A trapped particle with a non-parabolic dispersion

(a) A particle on the line has the energy K + 4x², with ħ = 1 and K = 36p⁴ + 2p, where p is its momentum. Enclose its lowest level, written 4E₀.
(b) As in (a), with K = 36p⁴ + 4p.

Bounds are rounded outwards (lower ones down, upper ones up). Gaps and percentages come from the rounded numbers as printed.

(a) In momentum space the trap acts as the kinetic energy and K as the potential. Renaming p as x and dividing by 4 gives H = −d²/dx² + V. Here V = 9x⁴ + x/2.

For real W(x), integrating ‖ψ′ + Wψ‖² by parts gives H = A†A + U, with A = d/dx + W and U = V + W′ − W². As A†A ≥ 0, E₀ ≥ inf U, and a number lies under U if the difference can be written with no negative term.

With W = ax, U = 9x⁴ − a²x² + x/2 + a, and inf U is largest near a = 2.00. For W = 2x,
  W′ = 2 and W² = 4x²
  U = 9x⁴ − 4x² + x/2 + 2
  U − 21/16 = 9x⁴ − 4x² + x/2 + 11/16 = (x + 1/2)²[9(x − 1/2)² + 1/2] ≥ 0
so E₀ ≥ 21/16 > 1.31.

Upper bound. The mean energy of any trial state is at least E₀. Take ψ = φ = e^(−3x²/2), so that ψ′/φ = −3x. Averaging over the normalized φ², x is Gaussian with mean 0 and variance 1/6, so ⟨x⟩ = 0, ⟨x²⟩ = 1/6 and ⟨x⁴⟩ = 1/12. Then
  kinetic = ⟨9x²⟩ = 3/2
  potential = ⟨9x⁴ + x/2⟩ = 3/4
and E₀ ≤ 3/2 + 3/4 = 9/4 = 2.25.

So 1.31 ≤ E₀ ≤ 2.25, a gap of 41% of the zero-point energy (2.29). Numerically (uncertified) E₀ ≈ 2.198. On the same scale the lower bound misses it by 39%, and the upper by 2.3%.

(b) Here V = 9x⁴ + x.

With W = ax, U = 9x⁴ − a²x² + x + a, and inf U is largest near a = 1.92. For W = 2x,
  W′ = 2 and W² = 4x²
  U = 9x⁴ − 4x² + x + 2
  U − 1 = 9x⁴ − 4x² + x + 1 = 9(x² − 3/10)² + (7/5)(x + 5/14)² + 2/175 ≥ 0
so E₀ ≥ 1.

With W = bx + a, U = 9x⁴ − b²x² + (1 − 2ab)x + b − a², and inf U is largest near a = 0.236 and b = 2.11. For W = 2x + 1/4,
  W′ = 2 and W² = 4x² + x + 1/16
  U = 9x⁴ − 4x² + 31/16
  U − 59/40 = 9x⁴ − 4x² + 37/80 = 9(x² − 2/9)² + 13/720 ≥ 0
so E₀ ≥ 59/40 = 1.475.

Upper bound. Take ψ = φ = e^(−3(x + 1/10)²/2), so that ψ′/φ = −3x − 3/10. Averaging over the normalized φ², x is Gaussian with mean −1/10 and variance 1/6, so ⟨x⟩ = −1/10, ⟨x²⟩ = 53/300 and ⟨x⁴⟩ = 2803/30000. Then
  kinetic = ⟨9x² + 9x/5 + 9/100⟩ = 159/100 − 9/50 + 9/100 = 3/2
  potential = ⟨9x⁴ + x⟩ = 8409/10000 − 1/10 = 7409/10000
and E₀ ≤ 3/2 + 7409/10000 = 22409/10000 < 2.241.

So 1.475 ≤ E₀ ≤ 2.241, a gap of 32% of the zero-point energy (2.40). Numerically (uncertified) E₀ ≈ 2.1752. On the same scale the lower bounds 1.000 and 1.475 miss it by 49% and 29%, and the upper by 2.7%.